Band minimum with Rashba spin–orbit coupling, in a square lattice with plane group p4

A spin-½ particle in the infinite plane has H = p² + 1.5 p₁σy − 1.5 p₂σx + V, where p₁ and p₂ are the components of −i∇ along ∇x and across it (on the side of ∇y), and

V = 1.5 C₁ + 2.5 C₂
C₁ = cos(2x − y) + cos(x + 2y)
C₂ = cos 2x cos 2y

Lengths are in units of a/2π and energies of (2πħ/a)²/2m, for a square of side a. Reciprocal vectors G = (h, j) have integer entries, and |G|² = h² + j². Bound its least energy E₁ over all Bloch vectors.

Bounds are rounded outwards (lower ones down, upper ones up), and squared distances are rounded up. Percentages come from the printed numbers.

Term by term V ≥ −(1.5×2 + 2.5×1) = −5.5, and subdividing the cell proves V ≥ v = −4.51. First bound E₀, the least energy of p² + V, whose eigenfunction is positive and so fully symmetric.

function | t = p² | mean square
f₁ = 1 | 0 | 1
f₂ = cos x + cos y | 1 | 1
f₃ = cos(2x − y) + cos(x + 2y) | 5 | 1
f₄ = cos 2x cos 2y | 8 | 1/4
f₅ = cos 3x + cos 3y | 9 | 1
f₆ = cos(3x + y) + cos(x − 3y) | 10 | 1
f₇ = cos(4x + y) + cos(x − 4y) | 17 | 1
f₈ = cos(4x − 2y) + cos(2x + 4y) | 20 | 1
f₉ = cos(4x − 3y) + cos(3x + 4y) | 25 | 1

C₁f₁ = f₃
C₂f₁ = f₄
Vf₁ = 1.5 f₃ + 2.5 f₄
C₁f₃ = f₁ + f₆ + (1/2) f₈
C₂f₃ = (1/4) f₂ + (1/4) f₅ + (1/4) f₇ + (1/4) f₉
Vf₃ = 1.5 f₁ + 0.625 f₂ + 0.625 f₅ + 1.5 f₆ + 0.625 f₇ + 0.75 f₈ + 0.625 f₉

Orthogonal to f₁ and f₃, p² + V ≥ t + v ≥ 1 − 4.51 = −3.51. So E = −3.562 is a lower bound if the Schur complement of p² + V − E on f₁ and f₃ is nonnegative. Each other function lowers that by at most the product of its couplings over t + v − E, which leaves [[a, b], [b, c]], with
a = 3.562 − 1.5625/7.052 ≥ 3.3404
c = 8.562 − 0.390625/0.052 − 0.390625/8.052 − 2.25/9.052 − 0.390625/16.052 − 0.5625/19.052 − 0.390625/24.052 ≥ 0.6828
b = 1.5
As a > 0 and ac ≥ b², E₀ ≥ −3.562. From above, f₁ + u f₃ has energy (3 u + 5 u²)/(1 + u²), and u = −0.28 gives E₀ ≤ −0.415. More functions give −0.6915 ≤ E₀ ≤ −0.6914.

Without V the least energy is min [p² − 1.5 |p|] = −0.5625, so E₁ ≥ −5.073. Multiplying the minimizing spinor plane wave by that eigenfunction gives E₁ ≤ E₀ − 0.5625 ≤ −1.253. Completing squares, H = (p₁ + 0.75σy)² + (p₂ − 0.75σx)² − 1.125 + V. A gauge field, even a matrix one, can't bring the kinetic energy below that of the spinor's modulus, so this diamagnetic inequality gives E₁ ≥ E₀ − 1.125 ≥ −1.817. Or give a share s of p² to the spin terms and the rest to V, and add the two parts' least energies. These rows include the best of s = 0.1, 0.2, …, 0.9:

s | spin part ≥ | lattice part ≥ | E₁ ≥
0.3 | −1.875 | −0.996 | −2.871
0.5 | −1.125 | −1.341 | −2.466
0.7 | −0.804 | −1.898 | −2.702

V's symmetries, with the spin turned to match, and time reversal leave 1/4 of the zone, a triangle with corners Γ = (0, 0), M = (1/2, 1/2) and M′ = (1/2, −1/2). Keep 354 spinor waves, and use H ≥ p² − 1.5 |p| − 4.51 on the rest, with |p| ≥ |G| − max |k|, in a Schur complement at energy 0.5, to get a lower matrix. Cut the domain into cells, and let μ be the lower matrix's least eigenvalue at k, which is at most the lowest band there. For any point c, μ − |k − c|² is concave in k, so its least value at the corners bounds the whole cell. With rounded entries, eight triangles give E₁ ≥ −1.505:

corners | μ there | c | squared distance to c | least difference
Γ, (1/4, 0), (1/4, −1/4) | −1.471, −1.470, −1.473 | (0.13, −0.13) | 0.034, 0.032, 0.029 | −1.505
Γ, (1/4, 1/4), (1/4, 0) | −1.471, −1.473, −1.470 | (0.13, 0.13) | 0.034, 0.029, 0.032 | −1.505
(1/4, −1/4), (1/2, −1/4), M′ | −1.473, −1.475, −1.471 | (0.38, −0.37) | 0.032, 0.029, 0.032 | −1.505
(1/4, −1/4), (1/2, 0), (1/2, −1/4) | −1.473, −1.449, −1.475 | (0.38, −0.18) | 0.022, 0.047, 0.020 | −1.496
(1/4, 0), (1/4, 1/4), (1/2, 0) | −1.470, −1.473, −1.449 | (0.33, 0.13) | 0.024, 0.021, 0.046 | −1.495
(1/4, 0), (1/2, 0), (1/4, −1/4) | −1.470, −1.449, −1.473 | (0.33, −0.13) | 0.024, 0.046, 0.021 | −1.495
(1/4, 1/4), (1/2, 1/4), (1/2, 0) | −1.473, −1.475, −1.449 | (0.38, 0.18) | 0.022, 0.020, 0.047 | −1.496
(1/4, 1/4), M, (1/2, 1/4) | −1.473, −1.471, −1.475 | (0.38, 0.37) | 0.032, 0.032, 0.029 | −1.505

Ritz's value at (29/64, 11/32), found by the bisection below, gives E₁ ≤ −1.476657. The slack is the distance to the best upper bound, as a share of E₀ − E₁ ≈ 0.785. Now bisect the worst cell repeatedly, each half keeping its parent's bound if that is better. Here the corner values and distances aren't rounded.

method | E₁ ≥ | slack | time
diamagnetic | −1.817 | 43% | –
sharing, s = 0.5 | −2.466 | 126% | –
one triangle | −1.721 | 31% | 0.2 s
eight triangles | −1.504 | 3.5% | 1.4 s
30 triangles | −1.4833 | 0.85% | 5.6 s
120 triangles | −1.47706 | 0.051% | 26 s
500 triangles | −1.476672 | 0.0019% | 140 s

So −1.476672 ≤ E₁ ≤ −1.476657. At Γ the band is at least −1.4707, so the minimum isn't there. The spin terms gain between 1.39 and 1.40 times what they do without V. At other couplings:

spin–orbit terms times | E₀ − E₁ | without V | a near-best k
0.5 | [0.199, 0.200] | 0.141 | (0.32, 0.28)
1 | [0.785, 0.786] | 0.563 | (0.45, 0.34)
1.5 | [1.795, 1.797] | 1.266 | (0.33, 0.28)